H₅⁴⁺ as an irregular planar cluster: a lower bound from the local energy, built term by term

An electron moves around these fixed nuclei, with positions (x, y, z) in bohr:
  1: charge 1 at (−0.6, 1, 0)
  2: charge 1 at (−0.5, −1.1, 0)
  3: charge 1 at (1.8, −1.6, 0)
  4: charge 1 at (−2.7, 0.2, 0)
  5: charge 1 at (2.1, 1.6, 0)
E is the ground-state energy. In atomic units, without the constant repulsion between the nuclei, H = −∇²/2 + V, where V is the sum over the nuclei of −(charge)/(distance from the nucleus). Write Δ for ∇².
A variational calculation with many Gaussians gives E ≈ −2.2134 (computed). The task is to prove a lower bound without a basis set.

Terms that are alike share a coefficient, and are written as sums:
  Σ is over all the nuclei
  Σ_A is over nucleus 1
  Σ_B is over nucleus 2
  Σ_C is over nucleus 3
  Σ_D is over nucleus 4
  Σ_F is over nucleus 5
  Σ_K is over the pair (1, 2), 2.1 apart
  Σ_N is over the pair (2, 4), 2.6 apart
  Σ_P is over the pair (3, 5), 3.2 apart
  Σ_T is over the triple (1, 2, 4)
  Σ_U is over the triple (1, 2, 5)
Inside a sum, a, b and d are the electron's distances from the first, second and third nucleus. So |∇a| = 1 and Δa = 2/a, and c = ∇a·∇b is the cosine of the angle between the directions to the two nuclei. Also r² = x² + y² + z².

The local energy of φ = exp(−S) is
  W = Hφ/φ = V + ΔS/2 − |∇S|²/2.
For any state ψ, integration by parts gives ⟨ψ|H − W|ψ⟩ = ∫|∇ψ − ψ∇φ/φ|²/2 ≥ 0, so E ≥ inf W (Barta's inequality). Here S must be finite inside the region. It may have cusps, but no kink across a surface, which would add a delta function to W. W is concave in the coefficients of S, so optimizing them is a convex problem with one constraint for each configuration, and only a few constraints are active. Adding a multiple of f to S changes W at the rate Δf/2 − ∇S·∇f. It can raise the best bound by at most its coefficient times the sum of these rates, weighted by the active constraints' Lagrange multipliers. Limits are for ε → 0⁺. Where W diverges, the constraint is that its leading coefficient is not negative, and the rates are those of that coefficient. The rates use the printed coefficients. Multipliers and optimized values are only computed. The multipliers add up to 1, apart from those where W diverges, and negligible ones are left out. “Proved” means that W ≥ the bound was verified for all configurations by interval arithmetic on boxes, with 1/r as a coordinate far away, and with each pole bounded through its coefficient. Proved bounds are rounded down, and the gaps and their percentages come from the bounds and E as printed.

Start with S = α Σ_A(a) + β Σ_B(a) + γ Σ_C(a) + δ Σ_D(a) + η Σ_F(a), a product of orbitals on all the nuclei. W's poles at the nuclei must not be negative, so α ≥ 1, β ≥ 1, γ ≥ 1, δ ≥ 1 and η ≥ 1. But far away all the ∇a are parallel, so |∇S|² tends to at least 25, and the best bound is only −25/2. S needs each cusp only near its own nucleus.

Each new term comes from a scan of simple ones, with additive constants sized from the variational calculation. Every candidate in turn is added, with all the coefficients roughly optimized, and one is picked by how close its bound comes to the computed E, with a penalty for a long formula. The other candidates shown are sampled afterwards, favouring those that gain, but leaving out any that beat it or nearly tie. Pairs of the candidates shown are tried too, though some may be skipped. A pair is kept only if it looks clearly better than those tried that include the term picked and have no tiny coefficient. The search also tries dropping a term that it added earlier. These tries are reported only when they are adopted.

Round 1. About 390 candidates are tried for a term ζf, including these:
  f = ln(Σ(exp(−a))), for which, with m for the sum, ∇m = Σ((−exp(−a))∇a), Δm = Σ((1 − 2/a) exp(−a)) and Δf = Δm/m − |∇m|²/m².
  f = Σ_B(√(2 + a²)), Δf = Σ_B(3/√(2 + a²) − a²/((2 + a²)√(2 + a²))).
  f = Σ_C(√(2 + a²)), Δf = Σ_C(3/√(2 + a²) − a²/((2 + a²)√(2 + a²))).
  f = Σ_B(√(5 + a²)), Δf = Σ_B(3/√(5 + a²) − a²/((5 + a²)√(5 + a²))).
With all the coefficients optimized again:
  f | best ζ | bound
  ln(Σ(exp(−a))) | −1.2 | −2.31
  Σ_B(√(2 + a²)) | −1.9 | −6.47
  Σ_C(√(2 + a²)) | −0.50 | −10.16
  Σ_B(√(5 + a²)) | −2.2 | −6.31
Keep ln(Σ(exp(−a))), so that S = α Σ_A(a) + β Σ_B(a) + γ Σ_C(a) + δ Σ_D(a) + η Σ_F(a) + ζ ln(Σ(exp(−a))).
With ζ = −1.17, η = 0.02, δ = 0.03, γ = 0.06, β = 0.16 and α = 0.2, E ≥ −2.32 is proved, which leaves a gap of 0.11 to the computed E.
At the optimum, the active constraints are:
  (1) (0.17, −0.06, 0.56), 1.4 from nuclei 1 and 2: multiplier 0.5
  (2) (−1.07, 1.44, 0), 0.64 from nucleus 1: multiplier 0.28
  (3) (−0.59, −1.58, 0), 0.49 from nucleus 2: multiplier 0.2
  (4) (−0.9, 0, 0.7), 1.3 from nucleus 1: multiplier 0.02
  (5) (ε − 2.7, 0.2, 0), on nucleus 4: εW → δ − 0.835ζ − 1 (to three digits), multiplier 0.044

Round 2. About 350 candidates are tried for a term κf, including these:
  f = Σ_P(1/(5 + ab)), Δf = Σ_P(−2a/(b(5 + ab)²) − 2b/(a(5 + ab)²) − 2c/(5 + ab)² + 2a²/(5 + ab)³ + 2b²/(5 + ab)³ + 4abc/(5 + ab)³).
  f = Σ_A(a²/(3 + a)), Δf = Σ_A(6/(3 + a) − 6a/(3 + a)² + 2a²/(3 + a)³).
  f = Σ_N(b/(0.3 + a)), Δf = Σ_N(2/(b(0.3 + a)) − 2b/(a(0.3 + a)²) − 2c/(0.3 + a)² + 2b/(0.3 + a)³).
  f = Σ_K(1/(a + b)), Δf = Σ_K(−2/(a(a + b)²) − 2/(b(a + b)²) + 4(1 + c)/(a + b)³).
  f = Σ_N(b/(3 + a)), Δf = Σ_N(2/(b(3 + a)) − 2b/(a(3 + a)²) − 2c/(3 + a)² + 2b/(3 + a)³).
  f = y/(2 + r²), Δf = 8r²y/(2 + r²)³ − 10y/(2 + r²)².
With all the coefficients optimized again:
  f | rates at (1), (2), (3), (4), (5) | weighted sum | best κ | bound
  Σ_P(1/(5 + ab)) | −0.015, 0.020, 0.016, 0.0078, 0 | 0.0015 | no gain (meaning under about 1% of what is left to gain)
  Σ_A(a²/(3 + a)) | 0.25, 0.26, −0.66, 0.25, 0 | 0.071 | 0.27 | −2.305
  Σ_N(b/(0.3 + a)) | 0.086, 0.38, 1.7, 0.54, 0.35 | 0.52 | no gain
  Σ_K(1/(a + b)) | 0.015, 0.17, 0.18, −0.0039, 0 | 0.091 | 0.23 | −2.302
  Σ_N(b/(3 + a)) | −0.075, 0.13, −0.20, 0.11, 0.18 | −0.031 | −0.25 | −2.313
  y/(2 + r²) | 0.018, −0.095, 0.15, 0.018, 0 | 0.013 | no gain
Keep Σ_K(1/(a + b)), so that S = α Σ_A(a) + β Σ_B(a) + γ Σ_C(a) + δ Σ_D(a) + η Σ_F(a) + ζ ln(Σ(exp(−a))) + κ Σ_K(1/(a + b)).
With κ = 0.2, ζ = −1.16, η = 0.03, δ = 0.04, γ = 0.04, β = 0.209 and α = 0.22, E ≥ −2.305 is proved, which leaves a gap of 0.092.
At the optimum, the active constraints are:
  (1) (−0.9, 1.7, 0), 0.76 from nucleus 1: multiplier 0.29
  (2) (0.26, −0.07, 0), 1.3 from nucleus 2: multiplier 0.25
  (3) (−0.44, −1.76, 0), 0.66 from nucleus 2: multiplier 0.24
  (4) (−0.7, −0.1, 0), 1.0 from nucleus 2: multiplier 0.22
  (5) (ε − 2.7, 0.2, 0), on nucleus 4: εW → δ − 0.835ζ − 1 (to three digits), multiplier 0.11

Round 3. About 340 candidates are tried for a term νf, including these:
  f = Σ_K(a/(a + b)), Δf = Σ_K(2/(a(a + b)) − 2(2 + c)/(a + b)² − 2a/(b(a + b)²) + 4a(1 + c)/(a + b)³).
  f = Σ_K((a − b)²/(a + b)²), Δf = Σ_K(4(a − b)/(a(a + b)²) − 4(a − b)/(b(a + b)²) + 4(1 − c)/(a + b)² − 4(a − b)²/(a(a + b)³) − 4(a − b)²/(b(a + b)³) + 12(1 + c)(a − b)²/(a + b)⁴).
  f = Σ_T(abd/(a + b + d)²).
  f = Σ_K(1/(5 + ab)), Δf = Σ_K(−2a/(b(5 + ab)²) − 2b/(a(5 + ab)²) − 2c/(5 + ab)² + 2a²/(5 + ab)³ + 2b²/(5 + ab)³ + 4abc/(5 + ab)³).
  f = ln(Σ_A(exp(−2a)) + 0.7 Σ_B(exp(−2a)) + Σ_C(exp(−2a)) + Σ_D(exp(−2a)) + Σ_F(exp(−2a))).
With all the coefficients optimized again:
  f | rates at (1), (2), (3), (4), (5) | weighted sum | best ν | bound
  Σ_K(a/(a + b)) | −0.053, 0.0054, 0.022, −0.031, 0 | −0.016 | no gain
  Σ_K((a − b)²/(a + b)²) | 0.23, 0.36, 0.18, 0.86, 0 | 0.39 | 0.034 | −2.291
  Σ_T(abd/(a + b + d)²) | −0.067, −0.0049, −0.029, −0.015, 0.25 | −0.0034 | no gain
  Σ_K(1/(5 + ab)) | 0.039, −0.0098, 0.025, −0.026, 0 | 0.0091 | 1.7 | −2.288
  ln(Σ_A(exp(−2a)) + 0.7 Σ_B(exp(−2a)) + Σ_C(exp(−2a)) + Σ_D(exp(−2a)) + Σ_F(exp(−2a))) | 0.42, 0.71, 0.071, 0.20, −2.0 | 0.14 | 0.035 | −2.298
Keep Σ_K(1/(5 + ab)), so that S = α Σ_A(a) + β Σ_B(a) + γ Σ_C(a) + δ Σ_D(a) + η Σ_F(a) + ζ ln(Σ(exp(−a))) + κ Σ_K(1/(a + b)) + ν Σ_K(1/(5 + ab)).
With ν = 1.7, κ = 0.4, ζ = −1.23, η = 0.01, δ = −0.02, γ = 0.004, β = 0.301 and α = 0.31, E ≥ −2.292 is proved, which leaves a gap of 0.079.

Round 4. About 340 candidates are tried for a term τf, including these:
  f = Σ_U(ln(a + b + d)).
  f = xy/√(5 + r²), Δf = 3r²xy/((5 + r²)²√(5 + r²)) − 7xy/((5 + r²)√(5 + r²)).
  f = Σ_F(a²/(3 + a)), Δf = Σ_F(6/(3 + a) − 6a/(3 + a)² + 2a²/(3 + a)³).
  f = ln(Σ_A(exp(−1.2a)) + Σ_B(exp(−1.2a)) + Σ_C(exp(−1.2a)) + Σ_D(exp(−1.2a)) + 1.5 Σ_F(exp(−1.2a))).
  f = (x³ − 3xy²)/(5 + r²)³, Δf = −54x³/(5 + r²)⁴ + 162xy²/(5 + r²)⁴ + 48r²x³/(5 + r²)⁵ − 144r²xy²/(5 + r²)⁵.
  f = 1/(0.5 + r²), Δf = 8r²/(0.5 + r²)³ − 6/(0.5 + r²)².
With all the coefficients optimized again:
  f | best τ | bound
  Σ_U(ln(a + b + d)) | no gain
  xy/√(5 + r²) | 0.018 | −2.286
  Σ_F(a²/(3 + a)) | 0.076 | −2.287
  ln(Σ_A(exp(−1.2a)) + Σ_B(exp(−1.2a)) + Σ_C(exp(−1.2a)) + Σ_D(exp(−1.2a)) + 1.5 Σ_F(exp(−1.2a))) | 1.0 | −2.270
  (x³ − 3xy²)/(5 + r²)³ | −0.55 | −2.287
  1/(0.5 + r²) | no gain
Keep ln(Σ_A(exp(−1.2a)) + Σ_B(exp(−1.2a)) + Σ_C(exp(−1.2a)) + Σ_D(exp(−1.2a)) + 1.5 Σ_F(exp(−1.2a))), so that S = α Σ_A(a) + β Σ_B(a) + γ Σ_C(a) + δ Σ_D(a) + η Σ_F(a) + ζ ln(Σ(exp(−a))) + κ Σ_K(1/(a + b)) + ν Σ_K(1/(5 + ab)) + τ ln(Σ_A(exp(−1.2a)) + Σ_B(exp(−1.2a)) + Σ_C(exp(−1.2a)) + Σ_D(exp(−1.2a)) + 1.5 Σ_F(exp(−1.2a))).
With τ = 1, ν = 2, κ = 0.46, ζ = −2.6, η = −0.02, δ = −0.099, γ = −0.06, β = 0.3 and α = 0.29, E ≥ −2.273 is proved, which leaves a gap of 0.060.

So far, S = 0.29 Σ_A(a) + 0.3 Σ_B(a) − 0.06 Σ_C(a) − 0.099 Σ_D(a) − 0.02 Σ_F(a) − 2.6 ln(Σ(exp(−a))) + 0.46 Σ_K(1/(a + b)) + 2 Σ_K(1/(5 + ab)) + ln(Σ_A(exp(−1.2a)) + Σ_B(exp(−1.2a)) + Σ_C(exp(−1.2a)) + Σ_D(exp(−1.2a)) + 1.5 Σ_F(exp(−1.2a)))
gives E ≥ −2.273. The gap is 2.7% of the binding energy, −E.

The search went further. Those steps are left out, as each gained little or was not proved, but they did lead to a better bound. The best one proved is E ≥ −2.267, which leaves a gap of 0.054, and comes from
  S = 0.276 Σ_A(a) + 0.29 Σ_B(a) − 0.07 Σ_C(a) − 0.08 Σ_D(a) − 0.02 Σ_F(a) − 2.87 ln(Σ(exp(−a))) + 0.5 Σ_K(1/(a + b)) + 2 Σ_K(1/(5 + ab)) + 0.8 ln(Σ_A(exp(−1.2a)) + Σ_B(exp(−1.2a)) + Σ_C(exp(−1.2a)) + Σ_D(exp(−1.2a)) + 1.5 Σ_F(exp(−1.2a))) + 0.4 ln(Σ_A(exp(−1.2a)) + Σ_B(exp(−1.2a)) + Σ_C(exp(−1.2a)) + 2 Σ_D(exp(−1.2a)) + Σ_F(exp(−1.2a))).